Local energies for hard-core bosons on two squares that share a corner

The bonds ⟨ij⟩ are 1–2, 1–3, 2–4, 3–4, 4–5, 4–6, 5–7, 6–7. N bosons, at most one to a site, have H = Σ [V nᵢnⱼ − t(bᵢ†bⱼ + bⱼ†bᵢ)]. Enclose the lowest eigenvalue E₀ for
  (a) N = 5; t = 1; V = −2
  (b) N = 5; t = 1; V = 6
  (c) N = 5; t = 1; V = 1

Bounds are rounded outwards (lower ones down, upper ones up). Percentages come from the rounded numbers as printed.

(a) No off-diagonal element is positive, so by Perron–Frobenius some ground state is nonnegative and has every symmetry. Up to the site permutations (1 7)(2 5 3 6) and (2 3), the amplitudes (with their weights) are ψ₁ on 1111100 (4), ψ₂ on 1111001 (2), ψ₃ on 1110110 (2), ψ₄ on 1110101 (4), ψ₅ on 1101110 (4), ψ₆ on 1101101 (4), ψ₇ on 0111110 (1). The weight w counts the configurations that share an amplitude. H is symmetric for the squared norm Σ wψ², and ⟨H⟩ = Σ wψ(Hψ)/Σ wψ². On the amplitudes, H acts as
  (Hψ)₁ = −10ψ₁ − ψ₂ − ψ₃
  (Hψ)₂ = −2ψ₁ − 8ψ₂ − 2ψ₄
  (Hψ)₃ = −2ψ₁ − 4ψ₃ − 2ψ₄ − 2ψ₅
  (Hψ)₄ = −ψ₂ − ψ₃ − 6ψ₄ − 2ψ₆
  (Hψ)₅ = −ψ₃ − 8ψ₅ − 2ψ₆ − ψ₇
  (Hψ)₆ = −2ψ₄ − 2ψ₅ − 8ψ₆
  (Hψ)₇ = −4ψ₅ − 8ψ₇
The row sums are −12, −12, −10, −10, −12, −12, −12, so E₀ ≥ −12 (Gershgorin).

For any positive ψ, the lowest level is a weighted average of the entry-by-entry ratios Hψ/ψ, as the overlap of ψ with that nonnegative ground state shows. So the least ratio is a lower bound (Barta), while ⟨H⟩ is an upper bound. ψ = (18, 16, 13, 11, 18, 16, 20) gives Hψ = (−209, −186, −146, −127, −209, −186, −232), with ratios of about −11.61, −11.625, −11.23, −11.55, −11.61, −11.625, −11.6. The least gives E₀ ≥ −93/8 = −11.625, and ⟨H⟩ = (−15048 − 5952 − 3796 − 5588 − 15048 − 11904 − 4640)/(1296 + 512 + 338 + 484 + 1296 + 1024 + 400) ≤ −11.5842.

ψ = (77, 69, 53, 47, 77, 69, 86) gives Hψ = (−892, −800, −614, −542, −893, −800, −996), with ratios of about −11.58, −11.59, −11.58, −11.53, −11.60, −11.59, −11.58. The least gives E₀ ≥ −893/77 ≥ −11.5975, and ⟨H⟩ = (−274736 − 110400 − 65084 − 101896 − 275044 − 220800 − 85656)/(23716 + 9522 + 5618 + 8836 + 23716 + 19044 + 7396) ≤ −11.5854.

Hence −11.5975 ≤ E₀ ≤ −11.5854, a gap of 0.76% of the trial energy's depth below the best unsymmetrized configuration (at −10). Numerically (uncertified) E₀ ≈ −11.5855, so the lower bound has over 99% of the slack.

(b) Now
  (Hψ)₁ = 30ψ₁ − ψ₂ − ψ₃
  (Hψ)₂ = −2ψ₁ + 24ψ₂ − 2ψ₄
  (Hψ)₃ = −2ψ₁ + 12ψ₃ − 2ψ₄ − 2ψ₅
  (Hψ)₄ = −ψ₂ − ψ₃ + 18ψ₄ − 2ψ₆
  (Hψ)₅ = −ψ₃ + 24ψ₅ − 2ψ₆ − ψ₇
  (Hψ)₆ = −2ψ₄ − 2ψ₅ + 24ψ₆
  (Hψ)₇ = −4ψ₅ + 24ψ₇
The row sums are 28, 20, 6, 14, 20, 20, 20, so E₀ ≥ 6.

ψ = (1, 1, 6, 2, 1, 1, 1) gives Hψ = (23, 18, 64, 27, 15, 18, 20), with ratios of about 23, 18, 10.67, 13.5, 15, 18, 20. The least gives E₀ ≥ 32/3 ≥ 10.6666, and ⟨H⟩ = (92 + 36 + 768 + 216 + 60 + 72 + 20)/(4 + 2 + 72 + 16 + 4 + 4 + 1) = 1264/103 ≤ 12.2719.

ψ = (1, 1, 17, 3, 2, 1, 1) gives Hψ = (12, 16, 192, 34, 28, 14, 16), with ratios of about 12, 16, 11.29, 11.33, 14, 14, 16. The least gives E₀ ≥ 192/17 ≥ 11.2941, and ⟨H⟩ = (48 + 32 + 6528 + 408 + 224 + 56 + 16)/(4 + 2 + 578 + 36 + 16 + 4 + 1) = 7312/641 ≤ 11.4072.

ψ = (5, 4, 87, 15, 8, 4, 3) gives Hψ = (59, 56, 988, 171, 94, 50, 40), with ratios of about 11.8, 14, 11.36, 11.4, 11.75, 12.5, 13.33. The least gives E₀ ≥ 988/87 ≥ 11.3563, and ⟨H⟩ = (1180 + 448 + 171912 + 10260 + 3008 + 800 + 120)/(100 + 32 + 15138 + 900 + 256 + 64 + 9) ≤ 11.3782.

Hence 11.3563 ≤ E₀ ≤ 11.3782, a gap of 3.5% of the trial energy's depth below the best unsymmetrized configuration (at 12). Numerically E₀ ≈ 11.3759, so the lower bound has 89% of the slack.

(c) Now
  (Hψ)₁ = 5ψ₁ − ψ₂ − ψ₃
  (Hψ)₂ = −2ψ₁ + 4ψ₂ − 2ψ₄
  (Hψ)₃ = −2ψ₁ + 2ψ₃ − 2ψ₄ − 2ψ₅
  (Hψ)₄ = −ψ₂ − ψ₃ + 3ψ₄ − 2ψ₆
  (Hψ)₅ = −ψ₃ + 4ψ₅ − 2ψ₆ − ψ₇
  (Hψ)₆ = −2ψ₄ − 2ψ₅ + 4ψ₆
  (Hψ)₇ = −4ψ₅ + 4ψ₇
The row sums are 3, 0, −4, −1, 0, 0, 0, so E₀ ≥ −4.

ψ = (1, 2, 4, 3, 2, 2, 2) gives Hψ = (−1, 0, −4, −1, −2, −2, 0), with ratios of about −1, 0, −1, −0.33, −1, −1, 0. The least gives E₀ ≥ −1, and ⟨H⟩ = (−4 − 32 − 12 − 16 − 16)/(4 + 8 + 32 + 36 + 16 + 16 + 4) = −20/29 ≤ −0.6896.

ψ = (3, 5, 12, 8, 6, 6, 5) gives Hψ = (−2, −2, −10, −5, −5, −4, −4), with ratios of about −0.67, −0.4, −0.83, −0.625, −0.83, −0.67, −0.8. The least gives E₀ ≥ −5/6 ≥ −0.8334, and ⟨H⟩ = (−24 − 20 − 240 − 160 − 120 − 96 − 20)/(36 + 50 + 288 + 256 + 144 + 144 + 25) = −680/943 ≤ −0.7211.

ψ = (15, 23, 63, 39, 32, 30, 27) gives Hψ = (−11, −16, −46, −29, −22, −22, −20), with ratios of about −0.73, −0.70, −0.73, −0.74, −0.69, −0.73, −0.74. The least gives E₀ ≥ −29/39 ≥ −0.7436, and ⟨H⟩ = (−660 − 736 − 5796 − 4524 − 2816 − 2640 − 540)/(900 + 1058 + 7938 + 6084 + 4096 + 3600 + 729) = −5904/8135 ≤ −0.7257.

Hence −0.7436 ≤ E₀ ≤ −0.7257, a gap of 0.66% of the trial energy's depth below the best unsymmetrized configuration (at 2). Numerically E₀ ≈ −0.7258, so the lower bound has over 99% of the slack.